Branching on symmetry in a 2-RDM bound: 7 electrons in 6 orbitals of CrF(CO)₃ with its C7–O8 bond stretched to 2.00 Å

CrF(CO)₃, tetrahedral at the metal, with its C7–O8 bond stretched from 1.15 to 2.00 Å. Bond lengths in Å: Cr–C7 1.89. We keep 7 electrons in 6 atom-centred combinations of ROHF/6-31G orbitals of the doublet, and freeze the other 68. They are 1 = p(F), 2 = d(Cr), 3 = d′(Cr), 4 = p(C7), 5 = d′′(Cr), 6 = d′′′(Cr).

H = Σ h_pq E_pq + ½ Σ (pq|rs)(E_pq E_rs − δ_qr E_ps), where E_pq = a_p†a_q + b_p†b_q, and a and b annihilate up and down electrons. Our bounds are for this finite model, defined by these rounded integrals, with h_pq = h_qp, (pq|rs) = (qp|rs) = (rs|pq) and all others zero. All energies are in millihartree.
h11 = −2702, h22 = −3168, h33 = −3201, h44 = −1734, h55 = −3144, h66 = −3265, h13 = 20, h14 = −6, h25 = −44, h26 = 10, h34 = −8, h56 = −2
(11|11) = 828, (11|22) = 266, (11|33) = 270, (11|44) = 173, (11|55) = 281, (11|66) = 299, (22|22) = 613, (22|33) = 588, (22|44) = 269, (22|55) = 572, (22|66) = 615, (33|33) = 649, (33|44) = 268, (33|55) = 588, (33|66) = 643, (44|44) = 584, (44|55) = 265, (44|66) = 284, (55|55) = 624, (55|66) = 619, (66|66) = 718
(12|12) = 1, (13|13) = 1, (15|15) = 2, (16|16) = 2, (23|23) = 23, (24|24) = 2, (25|25) = 24, (26|26) = 22, (34|34) = 4, (35|35) = 22, (36|36) = 18, (45|45) = 2, (46|46) = 4, (56|56) = 21
(11|13) = −11, (11|14) = −6, (11|25) = 4, (11|26) = −4, (11|34) = −3, (22|13) = 7, (22|25) = 13, (22|26) = −2, (22|34) = −18, (22|56) = −6, (33|13) = 7, (33|25) = 13, (33|26) = 8, (33|34) = −21, (33|56) = 9, (44|13) = 5, (44|14) = −5, (44|25) = −20, (44|26) = −6, (44|34) = −11, (44|56) = 1, (55|13) = 4, (55|25) = 13, (55|26) = −10, (55|34) = −19, (66|13) = 5, (66|25) = 2, (66|26) = −2, (66|34) = −24
(12|35) = −1, (12|36) = 1, (15|35) = 1, (16|23) = −1, (16|35) = 1, (23|24) = −1, (23|35) = −1, (23|36) = −4, (23|45) = −1, (23|46) = 1, (24|35) = −1, (24|45) = −1, (24|46) = −1, (25|26) = 4, (25|34) = −1, (25|56) = 3, (26|34) = −1, (26|56) = 5, (35|36) = −4, (35|45) = −1, (36|45) = 1, (36|46) = −1

We want a narrow window on the energy E of the lowest doublet. Does symmetry help more than further positivity conditions? The variational 2-RDM (two-electron reduced density matrix) lower bound, or bootstrap, is a semidefinite program. Its unknowns are the one- and two-body moments (expectation values), and it minimizes ⟨H⟩ under conditions that the true state meets. The moments that it finds, the minimizer, need not be those of any state. They can be taken real, and averaged over spin rotations and the changes of orbitals' signs that leave H unchanged. For an open shell, averaging over rotations makes the program smaller but the bound weaker. We start with the sum rules ⟨N⟩ = 7, ⟨E_pq N⟩ = 7⟨E_pq⟩ and ⟨S²⟩ = ¾, and with ⟨O†O⟩ ≥ 0 for every O that removes two electrons (the P condition), adds two (Q) or moves one (G). Our plan from the start is to branch on a symmetry. In the first step we compare that with some cheap conditions, and then we set a target for the gap. At each later step we try further conditions, going on to larger ones, up to a limit, if none gains much. We shortlist them by their results, and from that list keep the cheapest that meets the target, or else the cheapest that gains at least three quarters as much as the best.

For orbital 1, say, α1 = a1†a1, β1 = b1†b1, α1′ = 1 − α1, n1 = E11, m1 = 2 − n1, q1 = n1 − 1, S1 is its spin, and s1 and d1 project on single and double occupation. A configuration lists the number of electrons in each orbital. The upper bound comes from a trial state, here the lowest doublet eigenvector, at −12077.234. Its main configurations, with their weights rounded down, are 221110 59.0%, 222010 36.9%, 220210 1.1%, 122110 0.90%, 211120 0.87%, 201112 0.33%. Numbers are computed in floating point unless they are called proved. Proved bounds are rounded outwards. Unproved energies and gains can be off by 1 in their last digit, as we round them so that they add up. Working uses the printed numbers, an expectation value given without working uses the unrounded moments, and a 0 may be a small number rounded.

Step 1. P, Q and G give −12080.796, which leaves a gap of 3.562. We show a few of the moments, rounded, in units of 10⁻⁴. We mostly pick ones that differ a lot from the trial state's, or that a test below depends on.
moment | meaning | trial state | minimizer
n6 | electrons in d′′′(Cr) | 147 | 364
m2n6 | holes in d(Cr) times electrons in d′′′(Cr) | 233 | 593
S3·S4 | spin correlation of d′(Cr) and p(C7) | −4427 | −4498
S3·S5 | spin correlation of d′(Cr) and d′′(Cr) | 617 | 943
S4·S5 | spin correlation of p(C7) and d′′(Cr) | −729 | −1057
E52 | an electron from d(Cr) to d′′(Cr) | 801 | 784
E62² | a pair from d(Cr) to d′′′(Cr) | −1403 | −2109
Against the trial state, the minimizer changes the terms of H that move no electrons by +0.12. Among the others, it saves most on moving an electron from d(Cr) to d′′(Cr) (−1.71), then a pair from d(Cr) to d′′′(Cr) (−1.55), then a pair from d′(Cr) to d′′′(Cr) (−0.94).

To find the numbered tests, we scan thousands of simple inequalities at the minimizer, and pick a few that it breaks, favouring short ones with a large estimated gain. For contrast, we sometimes add one that it meets.

(1) W = 5 S3·S4 − 3 S3·S5 vanishes unless d′(Cr) has an unpaired electron. If only orbital 4 has one too, W ≥ −15/4, and if only 5 has, W ≥ −¾. If both have, W is ½ in the quartet and −4 or 3 in the doublets. So W ≥ −4 s3.
⟨4 s3 + 5 S3·S4 − 3 S3·S5⟩ = 4(6047) + 5(−4498) − 3(943) = −1131, which is impossible. The trial state gives 250. Mixing in 1131/1381 ≈ 82% of the trial state would repair it, so alone it can close at most that much of the gap.

Erdahl's T1 condition is ⟨O†O + OO†⟩ ≥ 0 for any sum O of products of three annihilators. The three-body terms cancel. T2 is like T1, but for products of a creator followed by two annihilators. Braces limit O to some orbitals. Three sets in braces give the orbitals for each of O's three factors. We can ask that a few orbitals have a positive reduced density matrix, with only the electron numbers and spins that the other orbitals can complete. Its higher moments are new unknowns, shared with any other condition on those orbitals.
A condition's cost is its number of Lagrange multipliers: one for an equation or inequality, and r(r + 1)/2 for each spin block with r rows, which makes 2034 for P, Q and G. Its least eigenvalue is that of its matrix at the current minimizer, in the moments' units, with a row for each distinct product of operators. Its gain is the rise in the bound when we add it and solve again. A density matrix has a row for each allowed state. Higher moments are chosen to make the least eigenvalue as large as possible, even where kept conditions share them.
To search for good orbitals for a type of condition, we estimate the gains of many choices, solve with up to three of the most promising, and list the best. Other candidates may just take the orbitals of a numbered test. In all we solve with 11 conditions, and list 5.
condition | cost | least eigenvalue | gain
(1) alone | 1 | – | 0.596
density matrix of {5,6} | 15 | −27 | 0.116
(1) for every choice of orbitals | 120 | – | 0.616
T1 on {3,4,5,6} | 220 | −113 | 0.798
T2 on {3,4}†{3,5}{2,4,5} | 308 | −239 | 0.866

Now consider symmetry. Every term of H changes the number of electrons in {1,3,4} by an even amount, so an eigenstate can be taken to have a definite parity there, which is that of the number of singly occupied orbitals.
{1,3,4} is even in the trial state, which requires four inequalities. The minimizer does worst on s1 + s3 − s4 ≥ 0, with ⟨s1 + s3 − s4⟩ = 104 + 6047 − 6192 = −41, which shows that it mixes in the other parity.

We can add the density matrix of such a set with both parities, or branch: solve once with only its even states and once with only its odd ones, and take the lower of the two bounds.
orbitals | both parities | even | odd | gain
{1,3,4} | −12080.677 | −12080.286 | −11996.197 | 0.510
As planned, we branch on {1,3,4}, which gains less than the best of the conditions above, even though we put a low cap on their cost. The density matrix with both parities already gives 0.119 of that gain. Adding all of T1 instead would gain 2.671 at a cost of 2695. The odd branch is already above the trial state, so only the even one needs more work, and its gap is 3.052. We set a target of 0.4. From now on, a density matrix keeps only the states that can occur in that branch.

Step 2.
moment | meaning | trial state | minimizer
d6 | d′′′(Cr) doubly occupied | 60 | 141
S3·S5 | spin correlation of d′(Cr) and d′′(Cr) | 617 | 882
S4·S5 | spin correlation of p(C7) and d′′(Cr) | −729 | −1045
S5·S6 | spin correlation of d′′(Cr) and d′′′(Cr) | 4 | 57
E62² | a pair from d(Cr) to d′′′(Cr) | −1403 | −2047

(2) An odd number of electrons in d′′(Cr) leaves a net spin. With Y = q5 and T = S5 − 2 S6, Y + 2Tz is odd, so its square is at least 1, and averaging over rotations gives 3Y² + 4T² ≥ 3.
⟨Y²⟩ = ⟨1 − s5⟩ = 10000 − 9896 = 104
⟨T²⟩ = ⟨¾ s5 + 3 s6 − 4 S5·S6⟩ = ¾(9896) + 3(18) − 4(57) = 7248
⟨3Y² + 4T² − 3⟩ = 3(104) + 4(7248) − 30000 = −696, which is impossible. The trial state gives 270.

(3) The spin of d′′(Cr) can couple to d′′′(Cr) only while that holds one electron, and S5·S6 is −¾ in a singlet and ¼ in a triplet. So S5·S6 ≤ ¼ s6.
⟨¼ s6 − S5·S6⟩ = ¼(18) − 57 = −52.5, which is impossible. The trial state gives 2.7.

Doublet or quartet limits O to that spin.
We solve with 16 conditions, and list 9.
condition | cost | least eigenvalue | gain
(3) alone | 1 | – | 0.086
density matrix of {5,6} | 15 | −26 | 0.098
(3) for every choice of orbitals | 30 | – | 0.115
doublet T1 on {6}{2,3}{2,3,4,5} | 78 | −67 | 0.454
density matrices of {2,5,6} and {3,4,5} | 148 | −32 | 1.087
T1 on {3,4}{2,3,5}{2,4,5} | 181 | −170 | 0.780
T1 on {2,3,4,5} | 220 | −170 | 0.783
T2 on {3,4}†{3,5}{2,4,5} | 308 | −242 | 0.749
density matrix of {2,3,4,5} | 677 | −8.0 | 2.068
We keep the density matrix of {2,3,4,5}, and the gap falls to 0.984.

Step 3.
moment | meaning | trial state | minimizer
d6 | d′′′(Cr) doubly occupied | 60 | 89
n6 | electrons in d′′′(Cr) | 147 | 214
m2n6 | holes in d(Cr) times electrons in d′′′(Cr) | 233 | 364
S5·S6 | spin correlation of d′′(Cr) and d′′′(Cr) | 4 | 42
E62² | a pair from d(Cr) to d′′′(Cr) | −1403 | −1672

(4) This tests the spins and occupations of d(Cr), d′′(Cr) and d′′′(Cr) with the T1 operators u = a2b5a6, v = a2a5b6 and w = a5a6b6, writing (u,v) for ⟨u†v + vu†⟩.
(u,u) = ⟨α2β5α6 + α2′β5′α6′⟩ = ⟨¼ m2 + ¼ n6 − ¼ m2q5 − ¼ m2n6 + ¼ q5n6 − ⅓ S2·S5 + ⅓ S2·S6 − ⅓ S5·S6⟩ = ¼(286) + ¼(214) − ¼(94) − ¼(364) + ¼(−14) − ⅓(−5) + ⅓(−18) − ⅓(42) ≈ −11.3, which is already impossible
(v,v) = ⟨α2α5β6 + α2′α5′β6′⟩ = ⟨¼ m2 + ¼ n6 − ¼ m2q5 − ¼ m2n6 + ¼ q5n6 + ⅓ S2·S5 − ⅓ S2·S6 − ⅓ S5·S6⟩ = ¼(286) + ¼(214) − ¼(94) − ¼(364) + ¼(−14) + ⅓(−5) − ⅓(−18) − ⅓(42) ≈ −2.7, which is already impossible
(w,w) = ⟨α5α6β6 + α5′α6′β6′⟩ = ⟨½ − ½ q5 − ½ n6 + d6 + ½ q5n6⟩ = 5000 − ½(89) − ½(214) + 89 + ½(−14) = 4930.5
(u,v) = ⟨−a5†b6†b5a6⟩ = ⟨⅔ S5·S6⟩ = ⅔(42) = 28
(u,w) = ⟨−a5†b6†b5a2⟩ = ⟨−⅙ E62 − ⅙ E62q5 − ⅓ E52E65⟩ = −⅙(434) − ⅙(28) − ⅓(−712) ≈ 160
(v,w) = ⟨a6†a2 − a6†a2α5 − a6†a2β6⟩ = ⟨⅓ E62 − ½ E62n6 − ⅙ E62q5 + ⅙ E52E65⟩ = ⅓(434) − ½(−44) − ⅙(28) + ⅙(−712) ≈ 43
For O = 20u − 15v − w, (O,O) = 400(−11.3) + 225(−2.7) + 4930.5 − 600(28) − 40(160) + 30(43) = −22107, which is impossible. The trial state gives 6057. So alone it can close at most 22107/28164 ≈ 78% of the gap.

(5) W = S2·S6 − 3 S5·S6 vanishes unless d′′′(Cr) has an unpaired electron. If only orbital 2 has one too, W ≥ −¾, and if only 5 has, W ≥ −¾. If both have, W is −½ in the quartet and ½ ± ½√13 in the doublets. So, rounding down, W ≥ −(11/8) s6.
⟨(11/8) s6 + S2·S6 − 3 S5·S6⟩ = (11/8)(35) + (−18) − 3(42) ≈ −96, which is impossible. The trial state gives 15.6.

(6) While d′′′(Cr) holds one electron, the other orbitals have spin 0 or 1, to make ½ in all. Then S6·S = ½(S² + S6² − (S − S6)²) is ¾ or −¼. So S6·S ≤ ¾ s6.
⟨S6·S⟩ = ⟨¾ s6 + S1·S6 + S2·S6 + S3·S6 + S4·S6 + S5·S6⟩ = ¾(35) + 0 + (−18) + (−22) + (−6) + 42 = 22.25
⟨¾ s6 − S6·S⟩ = ¾(35) − 22.25 = 4, so it holds. The trial state gives 10.2.

We solve with 14 conditions, and list 11.
condition | cost | least eigenvalue | gain
(5) alone | 1 | – | 0.060
(4) alone | 1 | – | 0.082
(6) alone | 1 | – | 0.000
(4) with any coefficients | 6 | −37 | 0.094
doublet T1 on {2,5,6} | 36 | −50 | 0.195
T1 on {2,5,6} | 37 | −50 | 0.195
quartet T2 on {2,6}†{2,4,6}{3,4,6} | 78 | −12 | 0.030
(5) for every choice of orbitals | 120 | – | 0.064
density matrices of {2,5,6} and {3,4,5} | 148 | −26 | 0.345
T1 on {2,3,5,6} | 220 | −51 | 0.228
density matrix of {2,3,5,6} | 232 | −6.5 | 0.686
We keep the density matrix of {2,3,5,6}, and the gap falls to 0.298.

T2′ extends T2 by letting each of its two squares add its own single annihilators, on any of the same orbitals, to O.
That meets the target. Without branching, the same additions and the density matrix of {1,3,4} with both parities would leave 0.309. For comparison, the even branch would leave 0.829 with all of T1 at a cost of 2695, or 0.124 with all of T2′ at a cost of 30201.

For the member of the multiplet with Sz = S, which S₊ annihilates, instead of the average over rotations, P, Q and G alone would cost 5772 and leave an energy gap of 1.350.

For the conditions that we kept, the Lagrange multipliers write H as a constant plus terms with nonnegative expectation values (a sum-of-squares certificate, too long to print). Rounding them and the trial state, checking in exact arithmetic and rounding the result outwards proves that the odd branch is at least −11996.198, and that −12077.533 ≤ E ≤ −12077.234.
Evaluating the certificate in the trial state shows where the remaining gap is, rounded so as to add up: 0.016 in P, 0.006 in Q, 0.174 in G, 0.002 in the density matrix of {1,3,4}, 0.053 in the density matrix of {2,3,4,5} and 0.047 in the density matrix of {2,3,5,6}.